Saturation field of competing exchange on the J₁–J₂–J₃ honeycomb lattice, J = (−1, 1, 0.4)

Spins 1/2 sit on the infinite J₁–J₂–J₃ honeycomb lattice. Its 2D cell has two sites (A1, A2), and A2(−1,0) is A2 shifted by (−1,0) cells. Each cell's twelve bonds form three symmetry classes:
class 1, J₁ = −1: A1–A2, A1–A2(−1,0), A1–A2(0,−1) (first neighbours, making a connected net)
class 2, J₂ = 1: A1–A1(1,0), A1–A1(0,1), A1–A1(1,−1), A2–A2(1,0), A2–A2(0,1), A2–A2(1,−1) (second neighbours, making separate nets)
class 3, J₃ = 0.4: A1–A2(1,−1), A1–A2(−1,1), A1–A2(−1,−1) (third neighbours, making separate nets)
H = Σ J Sᵢ·Sⱼ − h Σ Sᶻᵢ counts each bond once, with ħ = 1. Bound h*, the least h at which the fully polarized state is a ground state.

Bounds are rounded outwards (lower ones down, upper ones up). Gaps and percentages come from the printed bounds.

Let p₁, p₂, p₃ average the singlet projector Π = 1/4 − S·S by class, and n average ν = 1/2 − Sᶻ. A cell's energy exceeds the polarized state's by 3p₁ − 6p₂ − 1.2 p₃ + 2hn. Since 0 ≤ Πᵢⱼ ≤ νᵢ + νⱼ, and the antiferromagnetic couplings sum to 7.2 at A1, h* ≤ 7.2.

Give a magnon, or one flipped spin, the amplitudes u = 1, 1 on A1, A2, changing sign with each step along the second axis. A bond's Π is then (Δu)²/2, and by class Σ(Δu)² is 4, 4 × 2² = 16 and 3 × 2² = 12. So h* ≥ (−4 + 16 + 0.4 × 12)/(2 × 2) = 21/5 = 4.2.

Each of these optimized states lies below the polarized one for h under its entry, by interval arithmetic.
state | h* ≥
four unentangled spins, repeated by (1,0) (1,−2), with n = 0.01 | 4.175
one 16-site cluster, repeated by (3,−2) (1,2), with n = 0.01 | 4.179
one 16-site cluster joined by four 4-site gates, repeated by (3,−2) (1,2), with n = 0.10 | 3.941
A search for compact bound states of two, three or four magnons found none that beats one magnon.

Spread the coefficients of 3p₁ − 6p₂ − 1.2 p₃ + 2hn over a cluster to make an operator W, perhaps with added terms whose weights cancel over equivalent places. If W ≥ 0, then summing its symmetry copies shows that no state lies below the polarized one, so h* ≤ h. Here are six of 50 clusters tried with tuned weights, each the best trade-off of bound and simplicity in its size range, except II, picked as a weaker contrast:
I, A1 with four of its twelve neighbours: A1, A2, A2(−1,0), A2(0,−1), A2(−1,−1)
II, a 6-site simplex: A1, A2, A1(1,0), A2(0,−1), A1(1,−1), A2(1,−1)
III, A1 with six of its twelve neighbours: A1, A2, A2(−1,0), A2(0,−1), A2(1,−1), A2(−1,1), A2(−1,−1)
IV, a triangle with six of its 16 neighbours: A1, A2, A1(1,0), A2(0,−1), A2(1,−1), A2(1,0), A2(−1,0), A2(0,1), A2(−1,1)
V, a 6-site simplex with six of its 18 neighbours: A1, A2, A1(1,0), A2(0,−1), A1(1,−1), A2(1,−1), A1(0,1), A1(0,−1), A2(1,0), A2(−1,0), A1(2,−1), A2(1,−2)
VI, a square with ten of its 24 neighbours: A1, A1(1,0), A2(0,1), A2(−1,1), A2, A1(0,1), A2(1,0), A2(−1,0), A1(1,1), A1(−1,1), A2(0,−1), A1(0,2), A2(1,−1), A1(−1,2)
The table has the best h at which a search by Newton's method certified each, to 0.001, with the number of free weights in brackets.
cluster | sites | equal weights | tuned weights | added pair terms | added three-site terms | gap relative to 4.200 | seconds
I | 5 | 6.355 | 4.468 (6) | 4.356 (12) | 4.340 (18) | 3.3% | 0.4
II | 6 | 4.951 | none free | none free | none free | 18% | 0.3
III | 7 | 5.311 | 4.339 (3) | 4.333 (5) | 4.324 (6) | 3.0% | 1
IV | 9 | 5.689 | 4.297 (14) | 4.267 (42) | not run | 1.6% | 1
V | 12 | 4.511 | 4.261 (4) | 4.216 (10) | not run | 0.38% | 3
VI | 14 | 5.812 | 4.231 (15) | 4.209 (53) | not run | 0.21% | 18

At h = 4.27, number the sites of V from 1 to 12 and share out these weights evenly:
Π, class 1, total 3: 1.5 over 1–2, 1–4, 2–3, 3–6, 4–5, 5–6; 1.5 over 1–10, 2–7, 3–9, 4–8, 5–12, 6–11
Π, class 2, total −6: −3.1 over 1–3, 1–5, 2–4, 2–6, 3–5, 4–6; −2.9 over 1–7, 1–8, 2–9, 2–10, 3–7, 3–11, 4–10, 4–12, 5–8, 5–11, 6–9, 6–12
Π, class 3, total −1.2: −0.8 over 1–6, 2–5, 3–4; −0.4 over 7–9, 7–10, 8–10, 8–12, 9–11, 11–12
ν, total 8.54: 6.34 over 1, 2, 3, 4, 5, 6; 2.2 over 7, 8, 9, 10, 11, 12
With 1 to 6 flipped spins, W's lowest levels are 0.0019, 0.0029, 0.086, 0.25, 0.55, 0.98, and no other sector of flipped spins goes below the least of them. Interval Cholesky factorization proves W ≥ 0.0018 outside the polarized state, where it vanishes, so h* ≤ 4.27. The table's 4.261 comes from a separate certificate at that h, with the weights tuned to seven decimals.

The best upper bound is the table's entry for VI with added pair terms, whose certificate isn't printed. So 4.200 ≤ h* ≤ 4.209. Cluster VI closes 99.7% of the distance from 7.2 to 4.200. No state tried beats the single magnon's 4.200, but the bounds leave room for one.